Grand potential of free fermions on a two-dimensional net with coordination 4 and 6 at T = 1/2

The infinite net has sites A, B and C in each cell (r₁,r₂). The bonds are A–A(0,1), A–B, A–C, A–C(1,0), A–C(1,−1), B–B(0,1), B–C and their translates, where a bare letter means cell 0. Spinless fermions hop with the one-particle matrix h, whose elements are −1 on every bond, with site energies 1 on A and −1 on B, C measured from the chemical potential. With Boltzmann's constant 1, bound W = −1/6 − T ln 2 − Ω, where Ω is the grand potential per site.

Bounds are rounded outwards (lower ones down, upper ones up), and the gaps between them come from the printed numbers.

Over h's eigenvalues ε, Ω = ⟨ε⟩/2 − T⟨ln 2cosh(ε/2T)⟩. So W is the mean of g(x) = (1/2) ln cosh(√x) over the spectrum of x = h². As a sum of T ln(1 + x/ν²) over Matsubara frequencies ν, g has derivatives of alternating sign. The absolute entries of h map the site weights (5, 3, 4) to (30, 18, 22), at most 6 times as much, so x ≤ 36.

Summing the squares in a row of hᵏ gives the diagonal of h²ᵏ.
At A, h²: 7×1² = 7; h⁴: 7² + 2×2² + 18×1² = 75; h⁶: 2×14² + 13² + 11² + 2×9² + 5² + 2×4² + 6×3² + 11×2² + 16×1² = 1015; h⁸: 75² + 2×36² + 25² + 4×24² + 23² + 2×22² + 2×21² + 6×18² + 2×9² + 3×6² + 6×5² + 10×4² + 8×3² + 7×2² + 16×1² = 16165.
At B, h²: 5×1² = 5; h⁴: 5² + 3² + 4×2² + 9×1² = 59; h⁶: 2×13² + 3×11² + 2×6² + 4×4² + 6×3² + 4×2² + 12×1² = 919; h⁸: 59² + 45² + 4×36² + 2×26² + 25² + 2×22² + 2×21² + 2×19² + 4×9² + 2×8² + 4×7² + 4×6² + 2×5² + 4×4² + 10×3² + 4×2² + 8×1² = 16259.
At C, h²: 5×1² = 5; h⁴: 5² + 3² + 17×1² = 51; h⁶: 3×11² + 2×9² + 2×6² + 2×5² + 2×4² + 6×3² + 3×2² + 20×1² = 765; h⁸: 51² + 45² + 2×26² + 6×24² + 23² + 2×22² + 4×19² + 2×18² + 2×9² + 2×8² + 3×6² + 10×5² + 2×4² + 2×3² + 9×2² + 20×1² = 13777.

For k = 0, 1, …, the moments mₖ = ⟨xᵏ⟩ begin 1, 17/3, 185/3, 2699/3, 46201/3, 871937/3, 17533691/3, 367913213/3. The means of (36 − x)xᵏ begin 91/3, 427/3, 3961/3, 50963/3, 791299/3, 13856041/3.

A Gauss, Radau or Lobatto rule replaces the spectrum by a few weighted nodes with the same moments up to order K, fixing none, one or both ends of x's range as nodes. The others are the roots of a polynomial that is orthogonal under the weight which vanishes at those ends. The rule integrates a Hermite interpolant of g, whose remainder has one sign, so rules with a node at 0 give lower bounds and the others upper bounds.
K = 1: Lobatto gives (91/108) g(0) + (17/108) g(36), so W ≥ 0.417.
   Gauss gives g(17/3), so W ≤ 0.848.
K = 2: Radau gives (266/555) g(0) + (289/555) g(185/17), so W ≥ 0.678.
   Radau gives 0.9689 g(61/13) + (38/1221) g(36) ≈ 0.720 + 0.083, so W ≤ 0.803.
K = 3: Lobatto gives 0.41638 g(0) + 0.57416 g(3961/427) + 0.0094597 g(36) ≈ 0 + 0.676 + 0.025, so W ≥ 0.701.
   Gauss, from the roots of 133x² − 2476x + 5829, gives 0.7783 g(2.765) + 0.2217 g(15.85) ≈ 0.391 + 0.365, so W ≤ 0.756.
K = 4: Radau, from the roots of 5829x² − 143051x + 631292, gives 0.2853 g(0) + 0.5960 g(5.769) + 0.1187 g(18.77) ≈ 0 + 0.5116 + 0.2160, so W ≥ 0.727.
   Radau, from the roots of 89061x² − 1473143x + 3035840, gives 0.72739 g(2.413) + 0.26986 g(14.13) + 0.0027531 g(36) ≈ 0.329 + 0.414 + 0.007, so W ≤ 0.750.
K = 5: Lobatto, from the roots of 607168x² − 13602023x + 53710797, gives 0.25593 g(0) + 0.59274 g(5.118) + 0.15039 g(17.284) + 0.00093550 g(36) ≈ 0 + 0.468 + 0.261 + 0.002, so W ≥ 0.731.
   Gauss, from the roots of 270187x³ − 8653208x² + 66913336x − 88639315, gives 0.580713 g(1.66426) + 0.353818 g(9.40669) + 0.065469 g(20.956) ≈ 0.19452 + 0.42034 + 0.12716, so W ≤ 0.743.

Gaps are relative to the last row's midpoint, W ≈ 0.738, and some odd K are skipped.
K | W ≥ | W ≤ | gap/W
6 | 0.7364 | 0.7411 | 0.64%
7 | 0.7369 | 0.7392 | 0.31%
8 | 0.7378 | 0.7389 | 0.15%
10 | 0.73817 | 0.73843 | 0.035%
12 | 0.738258 | 0.738321 | 0.0085%
14 | 0.738278 | 0.738295 | 0.0023%
16 | 0.7382829 | 0.7382871 | 0.00057%
18 | 0.7382841 | 0.7382852 | 0.00015%
19 | 0.73828426 | 0.73828480 | 7.3×10⁻⁵%
These rules and 20 exact moments took 0.2 s. The high-temperature series begins 17/12 − 185/72 + 2699/270 − 785417/15120 ≈ −43.10, with growing terms. At K = 8, knowing only x ≤ 72 gives W ≤ 0.7391, and having no ceiling W ≤ 0.7392, which multiply the gap by 1.2 and 1.3.

The derivatives of ½√x tanh(√x/2T) and of √x alternate too. At K = 19, the first gives the energy −1.1641702 ≤ ⟨H − μN⟩ ≤ −1.1641637 per site, hence for the entropy s = (⟨H − μN⟩ − Ω)/T, 0.174708 ≤ s ≤ 0.174723. The second gives −1.2161 ≤ Ω ≤ −1.2101 at T = 0.